⁵⁴Ca in the f7/2–p3/2–p1/2–f5/2 shell model with pairing and quadrupole forces, spin 4

⁵⁴Ca is modelled as 14 neutrons outside an inert ⁴⁰Ca core, in the finite basis of the orbits 0f7/2, 1p3/2, 1p1/2 and 0f5/2 at ε = 0, 2.1, 4 and 6.5 MeV. They interact only through pairing of time-reversed states, with G = 0.4 MeV (so that a J = 0 pair in one orbit gains (j + ½)G), and the force −0.06 MeV·(r₁r₂/b²)² P₂(cos θ₁₂) between distinct nucleons, for oscillator orbitals of length b. Bound E, the lowest of the 615 levels with spin I = 4.

Bounds are rounded outwards (lower ones down, upper ones up). Gaps come from the printed numbers, and each set of other percentages is rounded to sum to 100%, counting any unlisted rest.

Some diagonal elements of the interaction V, in MeV:
p3/2–p3/2, J = 0, 2: −1.04, 0.15
p3/2–p1/2, J = 1, 2: 0.24, 0.05
p3/2–f5/2, J = 1…4: −0.18, −0.004, 0.18, −0.05
p1/2–p1/2, J = 0: −0.40
p1/2–f5/2, J = 2, 3: −0.03, 0.17
f5/2–f5/2, J = 0, 2, 4: −1.48, −0.03, 0.14
Between J = 0 pairs in f7/2, p3/2, p1/2, f5/2, V ≈ [−1.89, −1.44, −0.80, −1.43; −1.44, −1.04, −0.91, −1.04; −0.80, −0.91, −0.40, −0.98; −1.43, −1.04, −0.98, −1.48].

Average over all determinants of (f7/2)⁸ (p3/2)⁴ (p1/2)². Pair counts times means of the unrounded V are 28·(−0.016) for f7/2–f7/2, 32·0.054 for f7/2–p3/2, 6·(−0.052) for p3/2–p3/2, 8·0.121 for p3/2–p1/2 and 1·(−0.400) for p1/2–p1/2, with a mean of 0 for the other 16 pairs. With Σε = 16.4, this centroid, taken without regard to spin, is 17.94.

H is the sum over 91 pairs of V + (ε₁ + ε₂)/13, whose lowest eigenvalues are at least −4.296 (J = 0), −0.368 (J = 2), −0.175 (J = 4), −0.112 (J = 2), 0.026 (J = 0), 0.065 (J = 3) and 0.069 (J = 6). So E ≥ 91·(−4.296) ≥ −390.94. By Yang's bound one pair state holds at most 14·8/(2·20) = 14/5 pairs, so filling the multiplets gives E ≥ (14/5)·(−4.296) + 14·(−0.368) + (126/5)·(−0.175) + 14·(−0.112) + (14/5)·0.026 + (98/5)·0.065 + (63/5)·0.069 ≥ −20.95.

Minimizing ⟨H⟩ over two-body density matrices that obey necessary conditions gives a lower bound. Coupled to good angular momentum, the matrix has 94 entries, with ⟨I²⟩ = 20 (which fixes the spin only on average). D, Q and G require ⟨O†O⟩ ≥ 0 for O = aa, a†a† and a†a, and T1 and T2 require ⟨O†O + OO†⟩ ≥ 0 for a†a†a† and a†a†a, in blocks labelled by the rank of O. Where a row's optimum clearly violates a block not yet imposed, one is named.
conditions | blocks, largest size | E ≥ | gap | violated eigenvalue | time
D | 7, 8 | −203.83 | 4818% | G(1): −13 | 40 ms
DQ | 14, 8 | −7.66 | 626% | G(1): −2.2 | 70 ms
DG | 15, 13 | 17.61 | 87% | Q(0): −0.19 | 0.1 s
DQG | 22, 13 | 18.47 | 68% | T2(1/2): −0.073 | 0.1 s
+T1 | 31, 28 | 18.55 | 66% | T2(1/2): −0.060 | 0.3 s
+T2 | 41, 89 | 19.23 | 52% | – | 3 s
From above, diagonalization (2,406 states, 0.4 s) gives 21.66. So 19.23 ≤ E ≤ 21.66 MeV, with the lower bound from the +T2 row, whose own certificate isn't printed. Gaps to that upper bound are shares of 4.68 MeV, the depth of V's lowest eigenvalue.

In the trial state, the DQG certificate's squares make up its gap of 3.19 MeV (G 91%, Q 6%, D 3%). Of its 8 G blocks, these matter most. Listed, from unrounded values, are the lowest eigenvalue at the DQ optimum, the MeV lost if the block is dropped, its squares' value in the trial state, and the main transitions in its leading square.
block | eigenvalue | loss | value | transitions
(1) | −2.15 | 1.2 | 1.21 | 95% f5/2→f7/2
(3) | −1.36 | 0.62 | 1.08 | 61% f7/2→f7/2, 30% f5/2→f5/2, 4% p3/2→f7/2
(2) | −1.38 | 0.32 | 0.60 | 43% f5/2→f7/2, 33% f5/2→p3/2, 12% p3/2→f7/2

The orbits' occupations (uncertified), and the number of pairs in the fullest J = 0 state:
optimum | f7/2 | p3/2 | p1/2 | f5/2 | pairs
DQ | 6.54 | 3.08 | 0.92 | 3.45 | 10.05
DQG | 7.64 | 3.69 | 1.61 | 1.06 | 1.50
+T1 | 7.62 | 3.67 | 1.60 | 1.10 | 1.53
+T2 | 7.66 | 3.74 | 1.72 | 0.89 | 1.26
diagonalization | 7.95 | 2.98 | 1.88 | 1.19 | 1.05

With ⟨H⟩ ≤ 21.66 added, the last rung proves that the lowest state has, on average, 6.72 to 8.00 nucleons in f7/2, 2.45 to 4.00 in p3/2, 0.18 to 2.00 in p1/2 and 0.36 to 2.79 in f5/2.